Checking a proposed bound for the transverse-field Ising model on a graph of five sites and six bonds

Each site has a spin ½ with Pauli matrices X, Y, Z, and a string is a product of these. A bound on the lowest eigenvalue E₀ is claimed by adding the numbered lines. Is the proof sound, and is the claim true?
  (a) H = Z₁Z₂ + Z₁Z₃ + 3Z₂Z₃ + 3Z₂Z₄ + 3Z₃Z₄ + Z₄Z₅ − 3X₁ − X₂ − X₃ − X₄ − X₅
    (1) 3Z₂Z₃ + 3Z₂Z₄ + 3Z₃Z₄ ≥ −3, as the strings commute, and their product keeps the three terms from all being negative
    (2) −X₁ + Z₁Z₂ ≥ −√2, as these anticommute
    (3) −X₂ ≥ −1
    (4) −X₃ + Z₁Z₃ ≥ −√2, as these anticommute
    (5) −X₄ ≥ −1
    (6) −X₅ + Z₄Z₅ ≥ −√2, as these anticommute
    Claim: E₀ ≥ −5 − 3√2
  (b) H = −3Z₁Z₂ − 3Z₁Z₃ − 2Z₂Z₃ − 2Z₂Z₄ − 2Z₃Z₄ − 3Z₄Z₅ − 3X₁ − 2X₂ − 2X₃ − 3X₄ − 4X₅
    (1) −3X₁ − 3Z₁Z₂ ≥ −3√2, as these anticommute
    (2) −2X₂ − 2Z₂Z₃ ≥ −2√2, as these anticommute
    (3) −2X₃ − 3Z₁Z₃ ≥ −√13, as these anticommute
    (4) −3X₄ − 2Z₂Z₄ ≥ −√13, as these anticommute
    (5) −2Z₃Z₄ ≥ −2
    (6) −4X₅ − 3Z₄Z₅ ≥ −5, as these anticommute
    Claim: E₀ ≥ −7 − 5√2 − 2√13
  (c) H = Z₁Z₂ + 4Z₁Z₃ + 4Z₂Z₃ + Z₂Z₄ + 4Z₃Z₄ + 4Z₄Z₅ − X₁ − 5X₂ − 3X₃ − 5X₄ − 3X₅
    (1) Z₁Z₂ + 4Z₁Z₃ + 4Z₂Z₃ ≥ −7, as one term is frustrated
    (2) −X₁ ≥ −1
    (3) −5X₂ + Z₂Z₄ ≥ −√26, as these anticommute
    (4) −3X₃ − 5X₄ + 4Z₃Z₄ ≥ −5√2, as these anticommute
    (5) −3X₅ + 4Z₄Z₅ ≥ −5, as these anticommute
    Claim: E₀ ≥ −13 − 5√2 − √26

Proved bounds are rounded outwards (lower ones down, upper ones up). Percentages come from the rounded numbers as printed.

(a) Line by line:
(1) (Z₂Z₃)(Z₂Z₄) = Z₃Z₄, so when the first two terms are negative the third is positive. The cheapest term to give up leaves −3.
(2) (−X₁ + Z₁Z₂)² = 2, so the minimum is −√2.
(3) (−X₂)² = 1, so the minimum is −1.
(4) (−X₃ + Z₁Z₃)² = 2, so the minimum is −√2.
(5) (−X₄)² = 1, so the minimum is −1.
(6) (−X₅ + Z₄Z₅)² = 2, so the minimum is −√2.
The left sides add up to H − (−2X₁), not to H. With the missing term bounded by its size, the argument proves only E₀ ≥ −3 − √2 − 1 − √2 − 1 − √2 − 2 = −7 − 3√2 ≥ −11.2427, against the claimed −5 − 3√2 ≈ −9.2426.

For an upper bound, start from the state with X₁ = X₂ = X₃ = X₄ = X₅ = 1. With c = cos θ and s = sin θ, U = exp(iθG/2) has U†PU = cP + i·sPG if P anticommutes with G. Apply U in turn for
  G = Y₂Z₃, c₁ = 3/5, s₁ = −4/5
  G = Y₂Z₄, c₂ = 12/13, s₂ = −5/13
  G = Z₄Y₅, c₃ = 15/17, s₃ = −8/17
  G = Z₂Y₃, c₄ = 24/25, s₄ = 7/25
Only products of the fixed strings have nonzero means in the starting state, so ⟨Z₁Z₂⟩ = ⟨Z₁Z₃⟩ = 0, ⟨Z₂Z₃⟩ = s₁c₂c₄ + c₁s₄ = −879/1625, ⟨Z₂Z₄⟩ = c₁s₂ = −3/13, ⟨Z₃Z₄⟩ = s₂s₄ = −7/65, ⟨Z₄Z₅⟩ = s₃ = −8/17, ⟨X₁⟩ = 1, ⟨X₂⟩ = c₁c₂c₄ − s₁s₄ = 1228/1625, ⟨X₃⟩ = c₁c₄ − s₁c₂s₄ = 1272/1625, ⟨X₄⟩ = c₂c₃ = 180/221, ⟨X₅⟩ = c₃ = 15/17. This gives ⟨H⟩ = 3·(−879/1625) + 3·(−3/13) + 3·(−7/65) − 8/17 − 3 − 1228/1625 − 1272/1625 − 180/221 − 15/17 ≤ −9.3440. That is below the claimed bound, so the claim is false.

Hence −11.2427 ≤ E₀ ≤ −9.3440, a gap of 20% of the trial energy's depth below the spectrum's mean (at 0). Numerically (uncertified) E₀ ≈ −9.6808, so the lower bound has 82% of the slack.

(b) Line by line:
(1) (−3X₁ − 3Z₁Z₂)² = 18, so the minimum is −3√2.
(2) (−2X₂ − 2Z₂Z₃)² = 8, so the minimum is −2√2.
(3) (−2X₃ − 3Z₁Z₃)² = 13, so the minimum is −√13.
(4) (−3X₄ − 2Z₂Z₄)² = 13, so the minimum is −√13.
(5) (−2Z₃Z₄)² = 4, so the minimum is −2.
(6) (−4X₅ − 3Z₄Z₅)² = 25, so the minimum is −5.
The left sides add up to H. So the proof is sound, and E₀ ≥ −7 − 5√2 − 2√13 ≥ −21.2822.

For an upper bound, take these blocks side by side (unnormalized, with Z = 1 on ↑):
  2|↑↓⟩ + |↓↑⟩ + 7|↓↓⟩ on sites 1 and 3, with ⟨X₁⟩ = 14/27, ⟨Z₁⟩ = −23/27, ⟨X₃⟩ = 7/27, ⟨Z₃⟩ = −26/27, ⟨Z₁Z₃⟩ = 22/27
  |↑⟩ + 6|↓⟩ on site 2, with ⟨X₂⟩ = 12/37, ⟨Z₂⟩ = −35/37
  |↑↑⟩ + |↑↓⟩ + 2|↓↑⟩ + 4|↓↓⟩ on sites 4 and 5, with ⟨X₄⟩ = ⟨Z₄Z₅⟩ = 6/11, ⟨Z₄⟩ = −9/11, ⟨X₅⟩ = 9/11
A term's mean is the product of its parts' means in the blocks. This gives ⟨H⟩ = −3·(−23/27)·(−35/37) − 3·(22/27) − 2·(−35/37)·(−26/27) − 2·(−35/37)·(−9/11) − 2·(−26/27)·(−9/11) − 3·(6/11) − 3·(14/27) − 2·(12/37) − 2·(7/27) − 3·(6/11) − 4·(9/11) ≤ −19.0755.

Hence −21.2822 ≤ E₀ ≤ −19.0755, a gap of 12% of the trial energy's depth below the spectrum's mean (at 0). Numerically E₀ ≈ −19.4353, so the lower bound has 84% of the slack.

(c) Line by line:
(1) (Z₁Z₂)(Z₁Z₃) = Z₂Z₃, so when the first two terms are negative the third is positive. The cheapest term to give up leaves −7.
(2) (−X₁)² = 1, so the minimum is −1.
(3) (−5X₂ + Z₂Z₄)² = 26, so the minimum is −√26.
(4) X₃ and X₄ commute, and leave the cross term 2(−3X₃)(−5X₄) = 30X₃X₄. The square is 50 + 30X₃X₄, so the minimum is −4√5, not −5√2.
(5) (−3X₅ + 4Z₄Z₅)² = 25, so the minimum is −5.
The left sides add up to H. With line (4) corrected, the argument proves only E₀ ≥ −7 − 1 − √26 − 4√5 − 5 = −13 − 4√5 − √26 ≥ −27.0433, against the claimed −13 − 5√2 − √26 ≈ −25.1701.

For an upper bound, start from the state with X₁ = X₂ = X₃ = X₄ = X₅ = 1. Apply U in turn for
  G = Y₁Z₃, c₁ = 21/29, s₁ = −20/29
  G = Z₃Y₄, c₂ = 15/17, s₂ = −8/17
  G = Z₄Y₅, c₃ = 15/17, s₃ = −8/17
  G = Y₂Z₃, c₄ = 12/13, s₄ = −5/13
Then ⟨Z₁Z₂⟩ = s₁s₄ = 100/377, ⟨Z₁Z₃⟩ = s₁ = −20/29, ⟨Z₂Z₃⟩ = s₄ = −5/13, ⟨Z₂Z₄⟩ = s₂s₄ = 40/221, ⟨Z₃Z₄⟩ = s₂ = −8/17, ⟨Z₄Z₅⟩ = s₃ = −8/17, ⟨X₁⟩ = c₁ = 21/29, ⟨X₂⟩ = c₄ = 12/13, ⟨X₃⟩ = c₁c₂c₄ = 3780/6409, ⟨X₄⟩ = c₂c₃ = 225/289, ⟨X₅⟩ = c₃ = 15/17. This gives ⟨H⟩ = 100/377 + 4·(−20/29) + 4·(−5/13) + 40/221 + 4·(−8/17) + 4·(−8/17) − 21/29 − 5·(12/13) − 3·(3780/6409) − 5·(225/289) − 3·(15/17) ≤ −21.2642. That does not contradict the claim.

On any set of mutually anticommuting strings P, Σ⟨P⟩² ≤ 1, because the operator Σ⟨P⟩P has the mean Σ⟨P⟩² and squares to that same number. These inequalities can be added with weights. The weighted sets
  1 × {Z₁Z₂, X₂}
  1 × {Z₁Z₃, X₁}
  3 × {Z₁Z₃, X₃}
  4 × {Z₂Z₃, X₂}
  1 × {Z₂Z₄, X₂}
  4 × {Z₃Z₄, X₄}
  1 × {Z₄Z₅, X₄}
  3 × {Z₄Z₅, X₅}
add up to ⟨Z₁Z₂⟩² + 4⟨Z₁Z₃⟩² + 4⟨Z₂Z₃⟩² + ⟨Z₂Z₄⟩² + 4⟨Z₃Z₄⟩² + 4⟨Z₄Z₅⟩² + ⟨X₁⟩² + 6⟨X₂⟩² + 3⟨X₃⟩² + 5⟨X₄⟩² + 3⟨X₅⟩² ≤ 18. By Cauchy–Schwarz, with each squared coupling divided by its coefficient in that sum,
  ⟨H⟩² ≤ 18·(1 + 16/4 + 16/4 + 1 + 16/4 + 16/4 + 1 + 25/6 + 9/3 + 25/5 + 9/3) = 615,
so E₀ ≥ −√615 ≥ −24.7992. The claim is true, though its proof was not sound.

Hence −24.7992 ≤ E₀ ≤ −21.2642, a gap of 17% of the trial energy's depth below the spectrum's mean (at 0). Numerically E₀ ≈ −21.4960, so the lower bound has 93% of the slack.